CH₃ torsion in fluoro(ethyl)silane: the A–E splitting

The CH₃ group of fluoro(ethyl)silane (SMILES CC[SiH2]F), with the dihedral F–Si–C–C near 60°, turns about its C–C bond. In cm⁻¹, on 2π-periodic functions,

H = −5.49 d²/dφ² + V, V = 931(1 − cos 3φ)/2 + 17(1 − cos 6φ)/2.

V was fitted to MP2/def2-TZVP energies along a relaxed scan, and F = 5.49 comes from the reduced moment of inertia; the rounded numbers define H.

H mixes the waves exp(imφ) only within a class of m modulo 3. Let E_A and E_E be the lowest levels for m ≡ 0 and m ≡ 1, and bound δ = E_E − E_A. All claims are about this model, not about experiment.

Bounds, including derived ones, are rounded outwards (lower ones down, upper ones up). Widths, ratios and the difference of two Ritz values come from the printed numbers.

With c = cos 3φ, V = 482.5 − 465.5c − 17c² ≥ 0. The positive function exp(bc) has local energy Hψ/ψ = V + 49.41(bc − b²(1 − c²)). At b = 2.1 that is 264.6019 − 361.739c + 200.8981c², least at c = 0.900, so by Barta's inequality both levels are at least 101.76.

In plane waves the diagonal is 5.49m² + 474, and m is coupled to m ± 3 by −232.75 and to m ± 6 by −4.25. For E_E keep the 5 waves m = −5, −2, 1, 4, 7, whose diagonal entries are 611.25, 495.96, 479.49, 561.84, 743.01. The lowest eigenvector of this block is about (0.270, 0.562, 0.637, 0.423, 0.162), and gives E_E ≤ 116.9.

Since V ≥ 0 and E_E ≤ 116.9, on the omitted waves H − E_E is at least the diagonal matrix 5.49m² − 116.9, which is 234.46 at m = −8, 432.1 at m = 10, 547.39 at m = −11 and 810.91 at m = 13, and larger beyond. Eliminating them (a Schur complement) therefore takes at most Σₘ H_am H_mb/(5.49m² − 116.9) from the block, as a matrix in a and b. The corners lose 232.75²/234.46 + 4.25²/547.39 = 231.09 at m = −5 and 232.75²/432.1 + 4.25²/810.91 = 125.39 at m = 7; the off-diagonal entries beside them lose 4.22 and 2.29, and the diagonal loses 0.0770 at m = −2 and 0.0418 at m = 4. With 81.5 subtracted from its diagonal, the lowered block has the positive pivots 298.7, 226.4, 151.6, 109.2, 1.1. So E_E ≥ 81.5.

Keeping more waves of least |m| in each class gives (fewer than 3 do not bound δ, and are left out):

waves | E_A | E_E | δ | width/final δ | time
3 | [−1311, 167] | ≤ 170.8 | no bound | – | 5 ms
5 | [93.7, 115.2] | [81.5, 116.9] | [−34, 24] | 1100000 | 20 ms
7 | [106.88, 107.89] | [106.5, 108.2] | [−1.4, 1.4] | 55000 | 30 ms
9 | [107.291, 107.323] | [107.282, 107.339] | [−0.041, 0.048] | 1700 | 50 ms
11 | [107.30076, 107.30133] | [107.3006, 107.3019] | [−0.0008, 0.0012] | 39 | 70 ms
13 | [107.3008829, 107.3008895] | [107.300932, 107.300949] | [4.2×10⁻⁵, 6.7×10⁻⁵] | 0.49 | 100 ms
15 | [107.300884015, 107.300884065] | [107.30093513, 107.30093528] | [5.106×10⁻⁵, 5.127×10⁻⁵] | 0.0041 | 100 ms
17 | [107.30088402179, 107.30088402206] | [107.30093515369, 107.30093515450] | [5.11316×10⁻⁵, 5.11328×10⁻⁵] | 2.3×10⁻⁵ | 200 ms

With 3 waves the omitted floor, 137.25 at |m| = 5, is not above the rounded upper bound 170.8, so E_E has no Schur bound. Barta's bound misses E_A by 5.5, or 110000 times δ, and the Schur bound overtakes it with 7 waves. The two levels' brackets separate with 13 waves. The difference of two Ritz values is no bound: with 11 waves it is 0.00057. For fluoro(ethyl)silane the splitting is 1.5328 to 1.5330 MHz, 9.31×10⁻⁶ of the free rotor's value 5.49 cm⁻¹.

Changing one thing at a time:

change | waves | E_A | δ | lower end/5.11316×10⁻⁵
CD₃ (F = 2.84) | 23 | [77.949, 77.950] | [4.637×10⁻⁸, 4.638×10⁻⁸] | 0.000907
CT₃ (F = 1.96) | 27 | [65.033, 65.034] | [2.936×10⁻¹⁰, 2.937×10⁻¹⁰] | 5.74×10⁻⁶
cos 6φ term dropped | 17 | [104.05, 104.06] | [5.83859×10⁻⁵, 5.83862×10⁻⁵] | 1.14
coefficient 931 lowered to 790 | 17 | [99.057, 99.058] | [0.0001758, 0.0001759] | 3.44
coefficient 931 raised to 1100 | 19 | [116.42, 116.43] | [1.292×10⁻⁵, 1.293×10⁻⁵] | 0.253

Without the term in cos 6φ H is Mathieu's operator with q = 931/49.41 ≈ 18.8423. The deep-well formula 296.46·√(2/π)·q^(3/4)·exp(−4√q) gives 6.160×10⁻⁵, which is 1.06 times the certified 5.83859×10⁻⁵.

Gaps and ratios use the printed bounds unless stated. Intermediate decimals and uncertified values are each rounded from full precision. The final splitting is the row with 17 waves.